An exciton in a polarizable monolayer in a magnetic field

The Rytova–Keldysh attraction with screening length r₀ = 5 is v = ∫₀^∞ e^(−t) dt/√(r² + 25t²). In excitonic units the relative motion in the continuum plane has H = −½∇² + V, with V = −v + 0.0000125r² for equal masses and zero pseudomomentum in a field B = 0.01. Enclose E, the lowest level with angular momentum m = 1.

Bounds are rounded outwards (lower ones down, upper ones up), and coefficients so as to lower each tangent and raise the parabola. Gaps and percentages come from the printed numbers.

On radial functions, with measure r dr, H = −½(d²/dr² + (1/r)d/dr) + 0.5/r² + V. Near 0, v ≈ 0.2 ln(5.615/r) + 0.04r, and far out v ≈ 1/r − 25/r³. Since V ≥ −1/r, the Coulomb level with no nodes, n = 3/2, gives E ≥ −1²/(2·1.5²) = −2/9. V is convex in 1/r, so it lies above its tangent at r = 4.5, −0.0489 − 0.5104/r. Hence E ≥ −0.0489 − 0.5104²/(2·1.5²) ≥ −0.1068. V is concave in r², so it lies below the parabola −0.1735 + 0.001179r² that touches at r = 6.4. Its frequency is ω = √0.002358, so E ≤ −0.1735 + 2ω ≤ −0.0763.

The positive function ψ = r (r + 2.7)^(1.026) exp(−0.454r) has
  Hψ/ψ = V − 0.103058 + 0.111/r + 1.035804/(r + 2.7) − 0.013338/(r + 2.7)².
Interval arithmetic shows that this exceeds −0.0976 everywhere, so by Barta's theorem E does too.
Some values, each from the unrounded v:
r | r·v | V | tangent | parabola | Hψ/ψ
0.2 | 0.135 | −0.675 | −2.60 | −0.173 | 0.133
0.6 | 0.281 | −0.469 | −0.900 | −0.173 | −0.0743
1 | 0.379 | −0.379 | −0.559 | −0.172 | −0.0925
3 | 0.637 | −0.212 | −0.219 | −0.163 | −0.0968
4 | 0.705 | −0.176 | −0.177 | −0.155 | −0.0970
6 | 0.793 | −0.132 | −0.134 | −0.131 | −0.0973
9 | 0.865 | −0.0951 | −0.106 | −0.0780 | −0.0974
10 | 0.881 | −0.0869 | −0.0999 | −0.0556 | −0.0973
30 | 0.977 | −0.0213 | −0.0659 | 0.888 | −0.0890

Temple's E ≥ ⟨H⟩ − variance/(ρ − ⟨H⟩) needs a floor ρ under all but one level of m = 1. The tangent at r = 8.6, with n = 5/2, gives −0.0161 − 0.7117²/(2·2.5²) ≥ −0.0567. That is used as ρ. The trial φ = r (1 + 0.45r)exp(−0.45r) has Hφ = r (0.405 − 0.0455625r)exp(−0.45r) + Vφ, so ⟨H⟩ ≈ 0.05063 − 0.14822 + 0.00054 = −0.09705, the first term being kinetic, with variance 1.66e-5. Subtracting 1.66e-5/0.0404 gives E ≥ −0.0975.

Lehmann's and Ritz's bounds from r (1 + αr)exp(−αr), with a geometric sequence of α chosen afresh in each row. The moments (uncertified) are Ritz's, and the variance is that of the mixture with the highest Temple bound. Gaps are relative to the last ⟨v⟩.
functions | first α | ratio | ⟨r⟩ | ⟨v⟩ | variance | lower | upper | gap/⟨v⟩ | seconds, given the α
1 | 0.45 | – | 6.00 | 0.148 | 1.7e-5 | −0.09747 | −0.09704 | 0.0029 | 0.01
2 | 0.46 | 3 | 5.85 | 0.151 | 5.6e-7 | −0.097104 | −0.097090 | 9.3e-5 | 0.01
3 | 0.46 | 3 | 5.85 | 0.151 | 3.6e-7 | −0.0970988 | −0.0970901 | 5.8e-5 | 0.01
5 | 0.3 | 1.5 | 5.90 | 0.150 | 1.6e-7 | −0.0970986 | −0.0970948 | 2.5e-5 | 0.02
8 | 0.3 | 1.5 | 5.90 | 0.150 | 2.5e-9 | −0.097094896 | −0.097094840 | 3.7e-7 | 0.02
12 | 0.2 | 1.5 | 5.90 | 0.150 | 1.1e-10 | −0.0970948531 | −0.0970948504 | 1.8e-8 | 0.03

So −0.0970948531 ≤ E ≤ −0.0970948504. Half of the variance comes from r < 0.95 with one function, and from r < 23 with 12. Relative to ⟨v⟩, the earlier lower bounds fall short of the best upper one by 83% (Coulomb), 6.5% (tangent) and 0.34% (Barta).

Varying B:
B | tangent | parabola | lower | upper
0.0035 | −0.1071 | −0.0768 | −0.09756 | −0.09755
0.007 | −0.107 | −0.0766 | −0.09737 | −0.09736
0.01 | −0.1068 | −0.0763 | −0.09710 | −0.09709
0.014 | −0.1066 | −0.0758 | −0.09660 | −0.09659
0.028 | −0.1052 | −0.0729 | −0.09370 | −0.09369